Classical Heisenberg spins on the fcc lattice of corners and face centres, with J₁, J₁′ and J₂′

The infinite fcc lattice of corners and face centres consists of the integer points (x, y, z) with no odd coordinate (type A) or two (type B), with metric R² = x² + y² + z². Each site has a classical unit vector S in three dimensions, and H = Σ J Sᵢ·Sⱼ, counting each pair once, with couplings labelled by symmetry class.

class | R² | example | pairs per site
1 | 2 | (0,0,0) to (1,1,0), A–B | 3
1′ | 2 | (1,1,0) to (1,0,1), B–B | 3
2′ | 4 | (0,0,0) to (2,0,0), A–A | 3/4

Bound the ground-state energy per site, E₀, for (J₁, J₁′, J₂′) = (−6, 4, 3), (4, 1, 1), (−3, 3, 1) and (4, 4, 1).

Upper bounds given as decimals are rounded up. Gaps come from the printed bounds.

The Luttinger–Tisza method relaxes |S| = 1 on every site to ⟨|S|²⟩ = 1 on average. The energy is then a quadratic form in Fourier modes, so E₀ ≥ min λ(k), where λ is the lowest eigenvalue of Λ = ½ Σ J e^(ik·r), summed over the separations r from one sublattice to another. Here k·r = ux + vy + wz, and the sublattices are those of (0,0,0), (0,1,1), (1,0,1) and (1,1,0). The nonzero upper entries are
Λ₁₁ = J₂′(cos 2u + cos 2v + cos 2w)
Λ₁₂ = 2J₁ cos v cos w
Λ₁₃ = 2J₁ cos u cos w
Λ₁₄ = 2J₁ cos u cos v
Λ₂₃ = 2J₁′ cos u cos v
Λ₂₄ = 2J₁′ cos u cos w
Λ₃₄ = 2J₁′ cos v cos w

Symmetric points of the zone, with some exact eigenvalues, are:
k₁ = (0°, 0°, 0°): −2J₁′ (×2), and two more
k₂ = (90°, 0°, 0°): −2J₁′, 2J₁′, and two more
k₃ = (90°, 90°, 0°): −J₂′, 0 (×3)
k₄ = (90°, 90°, 90°): −3J₂′, 0 (×3)

For (−6, 4, 3), in terms of each class's mean C = ⟨Sᵢ·Sⱼ⟩, the energy per site is E = −18C₁ + 12C₁′ + (9/4)C₂′ ≥ −129/4. A squared sum of the spins a, b, c, … of a cluster is never negative, and averaging it over the cluster's symmetry images constrains these means. Brackets give the classes of its pairs.
On the regular tetrahedron a (0,0,0), b (1,1,0), c (1,0,1), d (0,1,1) [ab, ac, ad in class 1; bc, bd, cd in 1′], ⟨|2b + 2c + 2d − 3a|²⟩ = 21 − 36C₁ + 24C₁′, so L₁ = 7 − 12C₁ + 8C₁′ ≥ 0.
On the 7-site cluster a (0,0,0), b (2,0,0), c (1,1,0), d (0,2,0), e (1,0,1), f (0,1,1), g (0,0,2) [ac, ae, af, bc, be, cd, df, eg, fg in 1; ce, cf, ef in 1′; ab, ad, ag in 2′; bf, cg, de in a further class 3, with R² = 6; bd, bg, dg in a further class 4′, with R² = 8], ⟨|2c + 2e + 2f − 2a − b − d − g|²⟩ = 19 − 48C₁ + 24C₁′ + 12C₂′ − 12C₃ + 6C₄′ ≥ 0. On a (2,0,0), b (1,1,0), c (0,2,0), d (1,0,1), e (0,1,1), f (0,0,2), g (2,2,2) [ab, ad, bc, ce, df, ef in 1; bd, be, de in 1′; ae, bf, bg, cd, dg, eg in 3; ac, af, ag, cf, cg, fg in 4′], ⟨|2b + 2d + 2e + 2g − a − c − f|²⟩ = 19 − 24C₁ + 24C₁′ + 12C₃ − 6C₄′ ≥ 0. Adding these two cancels C₃ and C₄′ and leaves 38 − 72C₁ + 48C₁′ + 12C₂′ ≥ 0, or L₂ = 19 − 36C₁ + 24C₁′ + 6C₂′ ≥ 0. So E + 39/4 = (3/8)L₁ + (3/8)L₂ ≥ 0.
In floating point, λ = −8.5772, −10.5934, −3, −9 at the symmetric points. The least found is −10.5934, at k₂. That is weaker than the bound so far. The eigenvector at (90°, 0°, 0°) would need |S|² = (1.75, 2.25, 0, 0) on the sublattices.
Lyons and Kaplan fix ⟨|S|²⟩ on each type of site, so a shift of Λ’s diagonal that sums to zero costs unit spins nothing. Adding 21/4 on A and −7/4 on B lifts the least λ to −39/4, at k₁ and k₂.
Coplanar spins at azimuth k·r + φ on the site at r (one φ for each sublattice), with k = (90°, 0°, 0°), φ = (0°, 0°, 180°, 0°), all at polar angle 90° (as whenever none is given), have C = (1/3, −1/3, 1/3) and E = −37/4. Noncoplanar spins, optimized in the 32-site cell with periods (4,0,0), (0,4,0), (0,0,4) (directions not listed), have C = (0.49999, −0.12501, 0.33333) and E ≤ −9.7499. So −39/4 ≤ E₀ ≤ −9.7499. Relative to the size of the upper bound, the gaps were 231% (bonds) and 0.0010% (squares, at the level of rounding).

For (4, 1, 1), E = 12C₁ + 3C₁′ + (3/4)C₂′ ≥ −63/4.
On the tetrahedron a (0,0,0), b (2,0,0), c (1,1,0), d (1,0,1) [ac, ad, bc, bd in 1; cd in 1′; ab in 2′], ⟨|a + b + c + d|²⟩ = 4 + 8C₁ + 2C₁′ + 2C₂′, so L₃ = 2 + 4C₁ + C₁′ + C₂′ ≥ 0. So E + 33/4 = 3L₃ + (9/4)(1 − C₂′) ≥ 0.
Here λ = −10.3654, −7.5156, −1, −3 at the symmetric points. The least found is −10.3654, at k₁. That is weaker than the bound so far. The eigenvector at (0°, 0°, 0°) would need |S|² in about the ratio 1 : 0.31 : 0.31 : 0.31 on the sublattices.
Adding 51/4 on A and −17/4 on B lifts the least λ to −33/4, at k₁.
Collinear spins with k = (0°, 0°, 0°), φ = (0°, 180°, 180°, 180°) have C = (−1, 1, 1) and E = −33/4. So E₀ = −33/4. The gaps were 91% (bonds) and 0 (squares).

For (−3, 3, 1), E = −9C₁ + 9C₁′ + (3/4)C₂′ ≥ −75/4.
On the sites of L₁, ⟨|b + c + d − a|²⟩ = 4 − 6C₁ + 6C₁′, so L₄ = 2 − 3C₁ + 3C₁′ ≥ 0.
On a (0,0,0), b (2,0,0), c (1,1,0), d (1,0,1), e (1,2,1), f (1,1,2) [ac, ad, bc, bd in 1; cd, ce, df, ef in 1′; ab in 2′; cf, de in a further class 2″, with R² = 4; ae, af, be, bf in 3], ⟨|a + b − c − d + e + f|²⟩ = 6 − 8C₁ + 2C₂′ − 4C₂″ + 8C₃, so 3 − 4C₁ + C₂′ − 2C₂″ + 4C₃ ≥ 0. On the octahedron a (0,0,0), b (2,0,0), c (1,1,0), d (1,0,1), e (0,1,1), f (2,1,1) [ac, ad, ae, bc, bd, bf in 1; cd, ce, cf, de, df in 1′; ab in 2′; ef in 2″; af, be in 3], ⟨|2c + 2d + e + f − a − b|²⟩ = 12 − 20C₁ + 24C₁′ + 2C₂′ + 2C₂″ − 4C₃, so 6 − 10C₁ + 12C₁′ + C₂′ + C₂″ − 2C₃ ≥ 0. Adding these two with weights 1 and 2 cancels C₂″ and C₃ and leaves 15 − 24C₁ + 24C₁′ + 3C₂′ ≥ 0, or L₅ = 5 − 8C₁ + 8C₁′ + C₂′ ≥ 0. So E + 23/4 = L₄ + (3/4)L₅ ≥ 0.
Here λ = −6, −6, −1, −3 at the symmetric points. The least found is −6, at k₁ and k₂. That is weaker than the bound so far. The eigenvector at (75°, 0°, 0°) would need |S|² = (0, 0, 2, 2) on the sublattices.
Adding −3/4 on A and 1/4 on B lifts the least λ to −23/4, at k₁ and k₂.
Coplanar spins with k = (90°, 0°, 0°), φ = (0°, 0°, 180°, 0°) have C = (1/3, −1/3, 1/3) and E = −23/4. So E₀ = −23/4. The gaps were 226% (bonds) and 0 (squares).

For (4, 4, 1), E = 12C₁ + 12C₁′ + (3/4)C₂′ ≥ −99/4.
On the sites of L₁, ⟨|a + b + c + d|²⟩ = 4 + 6C₁ + 6C₁′, so L₆ = 2 + 3C₁ + 3C₁′ ≥ 0.
On a (0,0,0), b (2,0,0), c (1,1,0), d (1,0,1), e (1,2,1), f (1,1,2) [ac, ad, bc, bd in 1; cd, ce, df, ef in 1′; ab in 2′; cf, de in 2″; ae, af, be, bf in 3], ⟨|a + b + c + d − e − f|²⟩ = 6 + 8C₁ + 2C₂′ − 4C₂″ − 8C₃, so 3 + 4C₁ + C₂′ − 2C₂″ − 4C₃ ≥ 0. On the octahedron a (0,0,0), b (2,0,0), c (1,1,0), d (1,0,1), e (0,1,1), f (2,1,1) [ac, ad, ae, bc, bd, bf in 1; cd, ce, cf, de, df in 1′; ab in 2′; ef in 2″; af, be in 3], ⟨|a + b + 2c + 2d + e + f|²⟩ = 12 + 20C₁ + 24C₁′ + 2C₂′ + 2C₂″ + 4C₃, so 6 + 10C₁ + 12C₁′ + C₂′ + C₂″ + 2C₃ ≥ 0. Adding these two with weights 1 and 2 cancels C₂″ and C₃ and leaves 15 + 24C₁ + 24C₁′ + 3C₂′ ≥ 0, or L₇ = 5 + 8C₁ + 8C₁′ + C₂′ ≥ 0. So E + 31/4 = 2L₆ + (3/4)L₇ ≥ 0.
Here λ = −8, −8, −1, −3 at the symmetric points. The least found is −8, at k₁ and k₂. That is weaker than the bound so far. The eigenvector at (75°, 0°, 0°) would need |S|² = (0, 0, 2, 2) on the sublattices.
Adding −3/4 on A and 1/4 on B lifts the least λ to −31/4, at k₁ and k₂.
Coplanar spins with k = (90°, 0°, 0°), φ = (0°, 180°, 0°, 180°) have C = (−1/3, −1/3, 1/3) and E = −31/4. So E₀ = −31/4. The gaps were 219% (bonds) and 0 (squares).